Stark shift of 1,2,3-triazole at 40 kV/cm

Treat 1,2,3-triazole (SMILES c1c[nH]nn1) as a rigid rotor with principal axes a, b and c, ignoring nuclear spin. Its calculated dipole (B3LYP/def2-SVPD) is 4.3 D along the a axis and 1.19 D along the b axis. With no angular momentum about the field, a state is a function of the field's direction n = (x, y, z) in the frame (a, b, c). In GHz, with its rounded rotational constants, a coupling of 0.5034 per D·kV/cm and L = −i n×∇ on the unit sphere,

H = 10.06 L_x² + 9.901 L_y² + 4.989 L_z² − 86.6x − 24y.

Bound its lowest eigenvalue E, and how well 40 kV/cm orients the dipole. All claims are about this model, not about experiment.

Bounds, including derived ones and any figure marked "at least", are rounded outwards (lower ones down, upper ones up), and the field term's minimum is rounded down. Gaps and percentages come from the printed bounds.

The field term alone gives E ≥ −89.8642. To use the kinetic energy, take Barta's bound E ≥ min Hψ/ψ with ψ = exp(k·n). The linear part of this local energy is (14.89k_x − 86.6)x + (15.049k_y − 24)y, when k_z = 0, and the rest is −10.06(n×k)_x² − 9.901(n×k)_y² − 4.989(n×k)_z². Cancelling the linear part, with k ≈ (5.82, 1.59, 0), proves E ≥ −361, worse than before. The better choice k = (1.9, 0.5, 0) has

Hψ/ψ ≈ −58.309x − 16.476y − 1.247x² + 9.479xy − 18.01y² − 38.258z².

Add 38.26(x² + y² + z² − 1), which is zero, and complete the squares:

37.01(x + 0.1281y − 0.7877)² + 19.64(y − 0.2293)² + 0.00239z² − 62.258.

Done in exact fractions, this gives E ≥ −62.26.

From above, k = (2.4, 0.66, 0) has |⟨n⟩| = coth 2|k| − 1/(2|k|) = 0.799219, with |k| = 2.48910, and energy (0.799219/2.48910)(7.445·2.4² + 7.5245·0.66² − 86.6·2.4 − 24·0.66). Hence E ≤ −56.99.

For a convergent ladder, keep the spherical harmonics up to J, and within the rest replace the field term by its minimum, about −89.8642. That lowers H and leaves only shell J + 1 coupled; higher shells lie above 4.989(J + 2)(J + 3) − 89.8642. At J = 0 the coupled levels solve E = −86.6²/[3(−74.97 − E)] − 24²/[3(−74.82 − E)], the rest of shell 1 lies at −69.90, and the bound is the least of all these.

J | lower | Ritz (upper) | gap/|E| | time
0 | −102 | 0 | 178% | 5 ms
1 | −82 | −44 | 66% | 5 ms
2 | −61.4 | −55.3 | 11% | 5 ms
3 | −57.47 | −57.12 | 0.61% | 5 ms
4 | −57.297 | −57.283 | 0.024% | 6 ms
5 | −57.29165 | −57.29132 | 0.00058% | 10 ms
6 | −57.291554 | −57.291548 | 1.0×10⁻⁵% | 9 ms

So the exponentials miss E by 8.7% from below and 0.53% from above, and the ladder passes them at J = 2 and J = 3. Second-order perturbation theory, −(86.6²/14.89 + 24²/15.049)/3 = −181, is too low by at least 120. Harmonic libration about the field, with quanta 29.94 and 42.21, gives half their sum less 89.8642, or −53.79, too high by at least 3.5. Taken alone, the dipole along a gives [−54.704, −54.703] and the dipole along b gives [−9.0818, −9.0817]; their sum is too low by at least 6.4.

E is concave in the field, and its slope against the relative field is −√(86.6² + 24²)⟨cos⟩, for the angle between dipole and field. At 39.6 and 40.4 kV/cm it is at least −56.57498 and −58.00906, against at most −57.29154 midway. So (−56.57498 + 57.29154)/0.01 ≤ √(86.6² + 24²)⟨cos⟩ ≤ (−57.29154 + 58.00906)/0.01, and for 1,2,3-triazole ⟨cos⟩ lies in [0.7973, 0.7985]. The last Ritz state has ⟨n⟩ = (0.769, 0.212, 0), uncertified, for a dipole along (0.964, 0.267, 0). The next eigenvalue of this H, 14.89 above E without a field, lies in [−23.48028, −23.48015] by the last row's matrices, which is 33.8112 to 33.8115 above it.

Gaps and ratios use the printed bounds unless stated. Intermediate decimals and uncertified values are each rounded from full precision. The comparisons with E use the table's best bounds, which are tighter than the worked exponentials'.